A moment bootstrap for the attractive Hubbard model on the dimerized zigzag ladder at n = 1

Spin-½ electrons move on an infinite one-dimensional lattice with sites A and B in each cell. Each cell's bonds, with the far end's cell offset in brackets, are of three types:
  α (strong): A–B, with t = 1
  β (weak): B–A(1), with t = 0.3
  γ (second neighbours): A–A(1), B–B(1), with t = −0.2
Each site has four bonds.

  H = −Σ_bonds t T_ij + Σ_sites U d_i,

with T_ij = Σ_σ (c†_iσ c_jσ + h.c.), n_i = n_i↑ + n_i↓ and d_i = n_i↑ n_i↓. Here U = −4. There is n = 1 electron per site, and e is the ground-state energy per site. Which families of operators raise the lower bound on e most?

Bounds on e are rounded outwards (lower ones down, upper ones up). Gaps and percentages come from the rounded bounds.

For any operators O_a, the matrix ⟨O_a† O_b⟩ is positive semidefinite. The expectation values (moments) of a ground state averaged over the symmetries of H obey this. So the least energy of all symmetric moments that do, and that have the given density, is a lower bound, which a sum of squares certifies. Sites are named by position, so B1 is site B of cell 1. The equation of motion
  [c↑(A1), H] = 0.2 [c↑(A0) + c↑(A2)] − 0.3 c↑(B0) − 4 n↓(A1) c↑(A1) − c↑(B1)
suggests which O to try.

Positive density matrices on single bonds, kept throughout, give e ≥ −2.97231. At that optimum the amplitudes g = ⟨c†_i↑ c_j↑⟩ around a site have Σg² = 4 × 0.431² ≈ 0.743, above Pauli's limit ⟨n↑⟩(1 − ⟨n↑⟩) = 0.500 × 0.500 ≈ 0.250. Operators are taken from windows: those of radius 0 and 1, counted in bonds, around the sites A0 B0 A1 B1 hold 4 and 8 sites. Taking as O every c_i and c†_i in the largest window gives −2.62908. That optimum has Σg² = 0.269² + 0.233² + 2 × 0.135² ≈ 0.163. The site is empty, spin up, spin down or doubly occupied with probabilities 0.461, 0.039, 0.039 and 0.461, for which Cauchy–Schwarz allows 0.039(√0.461 + √0.461)² ≈ 0.072, so no state has these moments. Adding b_iσ = (2n_i,−σ − 1)c_iσ gives −2.45133.

Upper bounds come from trial states. Uncorrelated sites, filled at random so as to minimize just the on-site terms, have energy −2. A BCS state (on-site pair amplitudes up to 0.43, densities that differ by up to 0.06 on equivalent sites) gives e ≤ −2.28434. Matrix-product states of bond dimension 16 and 40 give e ≤ −2.42927 and −2.42928. A gap is the distance from a lower bound to −2.42928, relative to the energy −2 + 2.42928 = 0.42928 gained over the uncorrelated sites.

Each round now tries every remaining family and keeps the best. One-site operators fill the window of radius 1, and the others that of radius 0, which has 5 bonds. Here a pair i, j is a bond; a triple i, j, k is any three connected sites; l is two bonds from i; ñ_i = n_i − 1; S is the spin. Adjoints and all spin components are included. The 4-site ρ is the density matrix of the sites A0 B0 A1 B1. A ground state also has ⟨[H, O]⟩ = 0, which is tried for number-conserving O of low degree whose equation needs no new moments. Each entry is the rise of the rounded lower bound, in percent of the distance 0.02205 from −2.45133 to the upper bound, and 0 stands for anything under 0.05.
family | new moments at first | round 1 | round 2 | round 3 | round 4 | round 5 | round 6
{n_i, n_i², S_i, c†_i c_j} | 81 | 19.6 | 5.7 | 0.9 | 0 | 0 | 0
{c_i c_i, c_i c_j} | 32 | 0 | 0 | 0 | 0 | 0 | 0
ñ_i c_j | 59 | 55.2 | 1.9 | 3.4 | 2.2 | kept | kept
S_i c_j | 65 | 54.8 | 8.0 | 5.0 | kept | kept | kept
c†_i c_j c_j | 65 | 36.0 | 11.5 | kept | kept | kept | kept
S_i S_j | 8 | 0 | 0 | 0 | 0 | 0 | 0
S_i b_j | 65 | 33.4 | 2.9 | 1.5 | 1.6 | 1.8 | kept
c_i c_j c_k | 40 | 0 | 0 | 0 | 0 | 0 | 0
c_i c_l | 2 | 0 | 0 | 0 | 0 | 0 | 0
S_i S_l | 2 | 0 | 0 | 0 | 0 | 0 | 0
4-site ρ | 477 | 74.1 | kept | kept | kept | kept | kept
⟨[H, O]⟩ = 0 | 0 | 0 | 3.2 | 1.0 | 0.2 | 0.7 | 0.6
Once 4-site ρ is in, the gain from ⟨[H, O]⟩ = 0 grows from 0% to 3.2%. Most of what ñ_i c_j offered in round 1 is also supplied by 4-site ρ. Most of what S_i c_j offered in round 1 is also supplied by 4-site ρ.

In the ladder each row adds to those above it. The last columns are some uncertified means at one optimum. Sums and limits use their unrounded values.
added | moments | largest matrix | seconds for this solve alone | lower bound | gap | d_i | T_ij on α | T_ij on β | T_ij on γ | S_i·S_j on γ | Σg² | its Cauchy–Schwarz limit
bonds only | 28 | 4 | <0.1 | −2.97231 | 126% | 0.377 | 1.724 | 1.724 | −1.724 | −0.185 | 0.743 | 0.186
c_i | 35 | 8 | <0.1 | −2.62908 | 47% | 0.461 | 1.077 | 0.933 | −0.540 | −0.029 | 0.163 | 0.072
b_i | 51 | 16 | <0.1 | −2.45133 | 5.1% | 0.427 | 1.337 | 0.308 | −0.143 | −0.016 | 0.120 | 0.125
4-site ρ | 528 | 36 | 0.6 | −2.43498 | 1.3% | 0.425 | 1.378 | 0.212 | −0.074 | −0.001 | 0.122 | 0.128
c†_i c_j c_j | 558 | 36 | 0.9 | −2.43245 | 0.74% | 0.425 | 1.383 | 0.176 | −0.070 | −0.002 | 0.122 | 0.127
S_i c_j | 588 | 36 | 1 | −2.43135 | 0.48% | 0.425 | 1.386 | 0.171 | −0.060 | −0.001 | 0.122 | 0.127
ñ_i c_j | 618 | 46 | 1 | −2.43086 | 0.37% | 0.425 | 1.388 | 0.165 | −0.058 | −0.001 | 0.122 | 0.127
S_i b_j | 644 | 56 | 1 | −2.43046 | 0.27% | 0.425 | 1.389 | 0.163 | −0.054 | −0.001 | 0.123 | 0.127
⟨[H, O]⟩ = 0 | 644 | 56 | 0.8 | −2.43032 | 0.24% | 0.425 | 1.392 | 0.166 | −0.048 | −0.001 | 0.123 | 0.128
all the others at once | 716 | 56 | 1 | −2.43032 | 0.24% | 0.425 | 1.392 | 0.166 | −0.048 | −0.001 | 0.123 | 0.128
A spin with four neighbours has Σ_j S_i·S_j ≥ −1.5. In the row 'c_i', a site holds a spin with probability 0.078, which allows −0.117, yet the sum is −0.166. The later rows respect this to 0.01.

From the bound −2.43032 after round 6, leaving out c_i costs 0.00404; b_i costs 0.00246; S_i c_j costs 0.00096; c†_i c_j c_j costs 0.00093; 4-site ρ costs 0.00065; ñ_i c_j costs 0.00063; S_i b_j costs 0.00038; ⟨[H, O]⟩ = 0 costs 0.00014.

Result: −2.43032 ≤ e ≤ −2.42928, a gap of 0.24%. The best mean-field energy found, −2.28434, is too high by 0.14494 to 0.14598.